One electron on the bare nuclei of C₃H₄O₂ (SMILES C=CC(=O)O)

The 9 nuclei of C₃H₄O₂ are fixed by this idealized Z-matrix, in bohr and degrees:
C1
C2 C1 2.55
C3 C2 2.8 C1 121
O4 C3 2.3 C2 128 C1 0
O5 C3 2.55 C2 110 C1 180
H6 C1 2.05 C2 121 C3 180
H7 C1 2.05 C2 122 C3 0
H8 C2 2.05 C1 122 H6 0
H9 O5 1.85 C3 104 C2 180
One nonrelativistic electron in ℝ³ has H = −½Δ − Σ Zᵢ/rᵢ in atomic units. We enclose the deepest levels of this ion, C₃H₄O₂³⁷⁺.

Bounds are rounded outwards (lower ones down, upper ones up). Percentages come from the printed numbers.

Near a nucleus Z, the other 8 attract by Φ + U₁ + U₂ + …, where the multipole Uₗ has the angular mean square (Mₗrˡ)²/(2l+1), so M₁ is the field. Its 1s level should be near e = −Z²/2 − Φ. Distances are shown rounded, but all sums use them unrounded.
C1: Φ = 6/2.55 + 6/4.66 + 8/5.54 + 8/6.77 + 2×1/2.05 + 1/4.03 + 1/8.11 ≈ 7.613, so e ≈ −25.613. The fields, 0.92 from C2, 0.28 from C3, 0.26 from O4, 0.24 from H6 and 4 more, combine to M₁ = 1.35; M₂ = 0.462 and M₃ = 0.208.
C2: Φ = 6/2.55 + 6/2.8 + 8/4.59 + 8/4.38 + 1/4.01 + 1/4.03 + 1/2.05 + 1/5.94 ≈ 9.217, so e ≈ −27.217. The fields, 0.92 from C1, 0.77 from C3, 0.42 from O5, 0.38 from O4 and 4 more, combine to M₁ = 1.03; M₂ = 0.548 and M₃ = 0.242.
C3: Φ = 6/4.66 + 6/2.8 + 8/2.3 + 8/2.55 + 1/6.54 + 1/5.12 + 1/4.15 + 1/3.49 ≈ 10.922, so e ≈ −28.922. The fields, 1.5 from O4, 1.2 from O5, 0.77 from C2, 0.28 from C1 and 4 more, combine to M₁ = 0.333; M₂ = 0.813 and M₃ = 0.458.
O4: Φ = 6/5.54 + 6/4.59 + 6/2.3 + 8/4.24 + 1/7.59 + 1/5.10 + 1/6.30 + 1/4.22 ≈ 7.608, so e ≈ −39.608. The fields, 1.1 from C3, 0.44 from O5, 0.28 from C2, 0.20 from C1 and 4 more, combine to M₁ = 1.95; M₂ = 0.601 and M₃ = 0.224.
O5: Φ = 6/6.77 + 6/4.38 + 6/2.55 + 8/4.24 + 1/8.40 + 1/7.58 + 1/4.64 + 1/1.85 ≈ 7.500, so e ≈ −39.500. The fields, 0.92 from C3, 0.44 from O4, 0.31 from C2, 0.29 from H9 and 4 more, combine to M₁ = 1.67; M₂ = 0.459 and M₃ = 0.195.

Cutting space into disjoint balls and their exterior, with Neumann conditions, lowers every level. For a nucleus alone in a ball of radius d, the slopes of hydrogen's regular s and p solutions at Zd give floors, in units of Z²: O (d = 1) has its first two levels above −0.501×64 and −0.159×64; C (d = 0.8) has its first two levels above −0.509×36 and −0.193×36; H (d = 0.6) has no level under −2.557. In C3's ball the others attract by at most Σ Z/(distance − 0.8) ≈ 6/3.86 + 6/2 + 8/1.5 + 8/1.75 + 1/5.74 + 1/4.32 + 1/3.35 + 1/2.69, which rounds up to 15.6. The exterior's potential is harmonic, so it is lowest on some ball's surface. For each ball, here are that attraction, the floors under its first two levels, and the floor under the potential on its surface.
ball | others | first | second | surface
C1 | 10.1 | −28.5 | −17.1 | −17.6
C2 | 12.4 | −30.8 | −19.4 | −19.9
C3 | 15.6 | −34.0 | −22.6 | −23.1
O4 | 11.0 | −43.1 | −21.2 | −19.0
O5 | 10.9 | −43.0 | −21.1 | −18.9
H9 (the worst H) | 13.1 | −15.7 | – | −14.8
So at most 5 levels lie under ρ = −23.1, set by C3's surface, and the ground energy is at least −43.1, against −722 for the united atom.

With that count, Temple's lower bound lies about σ²/(−23.1 − e) under the energy of a trial function with variance σ². A plain 1s has σ² ≈ M₁²/Z² + 9M₂²/2Z⁴ + 45M₃²/Z⁶. The factor 1 + Σ Uₗ(1/(lZ²) + r/((l+1)Z)), over l ≤ L, cancels those multipoles and gains about 9M₁²/4Z⁴ + 15M₂²/2Z⁶ + 525M₃²/8Z⁸.
C1: σ² ≈ 1.35²/36 + 0.462²/288 + 0.208²/1037 ≈ 0.051, and with every remainder bounded it is at most 0.052, costing 0.052/2.51 = 0.021. Polarizing gains 0.0032 + 3.4×10⁻⁵ + 1.7×10⁻⁶, and leaves σ² ≤ 0.0013, 0.00018, 0.00012 for L = 1, 2, 3.
C2: σ² ≈ 1.03²/36 + 0.548²/288 + 0.242²/1037 ≈ 0.031, and with every remainder bounded it is at most 0.031, costing 0.031/4.12 = 0.0075. Polarizing gains 0.0018 + 4.8×10⁻⁵ + 2.3×10⁻⁶, and leaves σ² ≤ 0.0013, 0.00012, 4.2×10⁻⁵ for L = 1, 2, 3.
C3: σ² ≈ 0.333²/36 + 0.813²/288 + 0.458²/1037 ≈ 0.0056, and with every remainder bounded it is at most 0.0058, costing 0.0058/5.82 = 0.0010. Polarizing gains 0.00019 + 0.00011 + 8.2×10⁻⁶, and leaves σ² ≤ 0.0027, 0.00029, 3.3×10⁻⁵ for L = 1, 2, 3.
O4: σ² ≈ 1.95²/64 + 0.601²/910 + 0.224²/5825 ≈ 0.060, and with every remainder bounded it is at most 0.060, costing 0.060/16.5 = 0.0036. Polarizing gains 0.0021 + 1.0×10⁻⁵ + 2.0×10⁻⁷, and leaves σ² ≤ 0.00060, 4.9×10⁻⁵, 3.6×10⁻⁵ for L = 1, 2, 3.
O5: σ² ≈ 1.67²/64 + 0.459²/910 + 0.195²/5825 ≈ 0.044, and with every remainder bounded it is at most 0.044, costing 0.044/16.4 = 0.0027. Polarizing gains 0.0015 + 6.0×10⁻⁶ + 1.5×10⁻⁷, and leaves σ² ≤ 0.00034, 2.9×10⁻⁵, 2.0×10⁻⁵ for L = 1, 2, 3.

Lehmann's method treats the 5 functions together: if (H−λ)(H−ρ) is negative on the span of m of them, m levels lie between λ and ρ. Terms between sites are bounded by Cauchy–Schwarz. This and Ritz's upper bounds take 0.6 s of interval arithmetic. The table has each level's enclosure without polarization, its widths before rounding as L grows, and the best enclosure.
level | near | L=0 | widths at L=1, 2, 3 | best | width/Φ
1 | O4 | [−39.6113, −39.6075] | 4×10⁻⁵, 3×10⁻⁶, 2×10⁻⁶ | [−39.609682, −39.609679] | 4×10⁻⁵%
2 | O5 | [−39.5024, −39.4996] | 2×10⁻⁵, 2×10⁻⁶, 1×10⁻⁶ | [−39.501245, −39.501243] | 3×10⁻⁵%
3 | C3 | [−28.92260, −28.92160] | 0.0005, 5×10⁻⁵, 7×10⁻⁶ | [−28.921918, −28.921910] | 7×10⁻⁵%
4 | C2 | [−27.2248, −27.2172] | 0.0003, 3×10⁻⁵, 1×10⁻⁵ | [−27.219133, −27.219122] | 0.0001%
5 | C1 | [−25.634, −25.612] | 0.0005, 7×10⁻⁵, 4×10⁻⁵ | [−25.61627, −25.61622] | 0.0007%

The O levels spread over at least 0.108, from O4 up to O5. The C levels spread over at least 3.30, from C3 up to C1. To more digits C1's e is in [−25.6129886, −25.6129885], so level 5 lies between 0.00323 and 0.00329 below it. The balls' −43.1 was 8.8% too low.